Driven two-mode Jaynes–Cummings model: which of two sectors lies lower

A doublet (σz = ±1, σ₊ = σ₋† = |↑⟩⟨↓|) couples to untruncated oscillators a and b. In units of a's quantum,
H = a†a + 2b†b + 2.5σz + 0.6(abσ₊ + a†b†σ₋) + (σ₊ + σ₋).
E₁ is the lowest energy among the states that H connects to |0,0,↓⟩ (no quanta in a, none in b), and E₂ the same for |1,0,↓⟩. Enclose E₂ − E₁.

Bounds are rounded outwards (lower ones down, upper ones up), and pivots are rounded down. Gaps come from the printed numbers.

First sector. abσ₊ annihilates |0,0,↓⟩, and σ₊ and a†b†σ₋ alternately generate |0,0,↓⟩, |0,0,↑⟩, |1,1,↓⟩, |1,1,↑⟩, |2,2,↓⟩, …. In this chain d(n) = ⟨n|H|n⟩ and β(n) = ⟨n−1|H|n⟩², counting sites from 0.
|j,j,↓⟩: d(2j) = j + 2j − 2.5 = 3j − 2.5, β(2j) = 0.36j².
|j,j,↑⟩: d(2j+1) = j + 2j + 2.5 = 3j + 2.5, β(2j+1) = 1.
Thus d = −2.5, 2.5, 0.5, 5.5, 3.5, 8.5, 6.5, 11.5, … and β = 0, 1, 0.36, 1, 1.44, 1, 3.24, 1, ….

Second sector. abσ₊ annihilates |1,0,↓⟩, and σ₊ and a†b†σ₋ alternately generate |1,0,↓⟩, |1,0,↑⟩, |2,1,↓⟩, |2,1,↑⟩, |3,2,↓⟩, ….
|j+1,j,↓⟩: d(2j) = (j+1) + 2j − 2.5 = 3j − 1.5, β(2j) = 0.36j(j+1).
|j+1,j,↑⟩: d(2j+1) = (j+1) + 2j + 2.5 = 3j + 3.5, β(2j+1) = 1.
Thus d = −1.5, 3.5, 1.5, 6.5, 4.5, 9.5, 7.5, 12.5, … and β = 0, 1, 0.72, 1, 2.16, 1, 4.32, 1, ….

In the first sector, ψ = (20, −4, 1) has Σψ² = 417 and Σdψ² = −1000 + 40 + 0.5 = −959.5, and the links subtract 2(80√1 + 4√0.36) ≥ 164.8, so ⟨H⟩ ≤ (−959.5 − 164.8)/417 ≤ −2.696. For any weight q > 0, a link can lower the energy by at most qψ(n)² + (β/q)ψ(n−1)², by a completed square. So H ≥ diag R, with R(n) = d(n) − q(n) − β(n+1)/q(n+1) and q(0) = 0. In the second sector, q(2j) = 1.5(j+1) and q(2j+1) = 6.25 give, for n ≥ 1,
R(2j) = 3j − 1.5 − 1.5(j+1) − 0.16 = 1.5j − 3.16,
R(2j+1) = 3j + 3.5 − 6.25 − 0.24(j+1) = 2.76j − 2.99.
Beyond site 3, R(n) ≥ R(4) = −0.16 ≥ x = −1.703, so there the pivots of H − x, eliminated inwards by p(n) = d(n) − x − β(n+1)/p(n+1), are at least q(n). From q(4) = 4.5, rounding down:
p(3): 8.203 − 2.16/4.5 → 7.723
p(2): 3.203 − 1/7.723 → 3.073
p(1): 5.203 − 0.72/3.073 → 4.968
p(0): 0.203 − 1/4.968 → 0.001
All are positive, so E₂ ≥ −1.703 > −2.696 ≥ E₁.

Conversely, for E₂, ψ = (20, −4, 1) has Σψ² = 417 and Σdψ² = −600 + 56 + 1.5 = −542.5, and the links subtract 2(80√1 + 4√0.72) ≥ 166.78, so ⟨H⟩ ≤ (−542.5 − 166.78)/417 ≤ −1.7. For E₁, q(2j) = 2.5j and q(2j+1) = 6.25 give
R(2j) = 3j − 2.5 − 2.5j − 0.16 = 0.5j − 2.66,
R(2j+1) = 3j + 2.5 − 6.25 − 0.144(j+1) = 2.856j − 3.894.
Beyond site 3, R(n) ≥ R(4) = −1.66 ≥ x = −2.698, and from q(4) = 5:
p(3): 8.198 − 1.44/5 → 7.91
p(2): 3.198 − 1/7.91 → 3.071
p(1): 5.198 − 0.36/3.071 → 5.08
p(0): 0.198 − 1/5.08 → 0.001
Hence 0.993 ≤ E₂ − E₁ ≤ −1.7 + 2.698 = 0.998.

With more digits, and the two gaps' sum relative to the splitting of about 0.996:
last site kept | E₁ | E₂ | both gaps/splitting | decided | time
1 | [−2.6979, −2.6925] | [−1.7016, −1.6925] | 0.015 | yes | 6 ms
2 | [−2.69692, −2.69669] | [−1.70143, −1.70096] | 7.0e-4 | yes | 5 ms
3 | [−2.6968653, −2.6968589] | [−1.701332, −1.701308] | 3.1e-5 | yes | 5 ms
So 0.995526 ≤ E₂ − E₁ ≤ 0.995558 from the last row, against 1 without the coupling. The last row's upper states have ⟨a†a⟩ ≈ 0.00144, ⟨b†b⟩ ≈ 0.00144 and ⟨σz⟩ ≈ −0.925, against ⟨a†a⟩ ≈ 1.00, ⟨b†b⟩ ≈ 0.00299 and ⟨σz⟩ ≈ −0.922 (uncertified).

With the couplings scaled by λ:
λ | E₂ − E₁
0.25 | [0.999, 1.000]
0.5 | [0.999, 1.000]
0.75 | [0.998, 0.999]
1 | [0.995, 0.996]
1.25 | [0.989, 0.990]
1.5 | [0.979, 0.980]
2 | [0.942, 0.943]